Temple and Schur bounds for Fe₃ as a sulfide-bridged triangle

Site 1 is Fe²⁺ (s = 2); sites 2, 3 are Fe³⁺ (s = 5/2). H = Σ J Sᵢ·Sⱼ over 3 bonds (model values, cm⁻¹):
J = 350 on 2–3
J = 100 on 1–3
J = 70 on 1–2
Bound E(S), the lowest energy of total spin S, and find the ground state's spin.

Bounds are rounded outwards (lower ones down, upper ones up), and the terms of Schur's sum are rounded up. Errors and differences come from the printed numbers.

With S(…) summing spins, H is H₀ = 350 S₂·S₃ + 70 S₁·S(2,3) plus V = 30 S₁·S₃. If S(2,3) has spin a, H₀ has Kambe's levels ε = 140 a(a+1) + 35 S(S+1) − 3272.5. Also 30 S₁·S₃ ≥ −30×2×(5/2 + 1) = −210.

By Weyl, a sector's nth level is at least its nth ε − 210; ρ is this bound for n = 2. Its first Kambe state has ⟨H⟩ = η ≥ E, where each bond of V adds J × projection factors × the dot product of the groups it joins. V's squared elements w to other states follow from 6j symbols, and only nonzero ones are listed. Temple gives E ≥ η − Σw/(ρ − η) if η < ρ. The Schur complement gives E ≥ L if L < ρ and Σ w/(ε − 210 − L) ≤ η − L.

S = 2, 5 multiplets: a = 0 at ε = −3062.5, 1 at −2782.5, 2 at −2222.5, 3 at −1382.5, …
  η = −3062.5 + 0 = −3062.5, and ρ = −2992.5.
  To a = 1 at −2782.5: w = 30²×35/2 = 15750
  Temple: E ≥ −3062.5 − 15750/70 ≥ −3287.5, worse than Weyl's −3272.5.
  Schur: L = −3157.8 works, as 15750/165.3 ≤ 95.29 ≤ 95.3.

S = 1, 3 multiplets: a = 1 at ε = −2922.5, 2 at −2362.5, 3 at −1522.5.
  η = −2922.5 + 30×(1/2)×(−3) = −2967.5, and ρ = −2572.5.
  To a = 2 at −2362.5: w = 30²×24/5 = 4320
  Temple: E ≥ −2967.5 − 4320/395 ≥ −2978.5.
  Schur: L = −2978.2 works, as 4320/405.7 ≤ 10.65 ≤ 10.7.

Diagonalization certifies −3114.186 ≤ E(2) ≤ −3114.185. Errors from that upper end, relative to η − E ≈ −3062.5 + 3114.185 = 51.685, with Schur and Ritz keeping the lowest Kambe states exactly:
  Weyl: ≥ −3272.5 (306%)
  Temple: ≥ −3287.5 (335%)
  1 state: ≥ −3157.8 (84%), ≤ −3062.5 (100%)
  2 states: ≥ −3114.60 (0.80%), ≤ −3112.4 (3.5%)
  3 states: ≥ −3114.187 (<0.01%), ≤ −3114.177 (0.015%)
Second-order perturbation theory, −3062.5 − 15750/280 ≈ −3118.8, is too low by 8.9% of η − E.

For other spins Weyl gives E(3) ≥ −2782.5 from a = 1, E(0) ≥ −2642.5 from a = 2, E(4) ≥ −1942.5 from a = 2, and no less for the rest. So S = 2 is lowest, by between −2978.2 + 3114.185 = 135.985 and −2967.5 + 3114.186 = 146.686 cm⁻¹.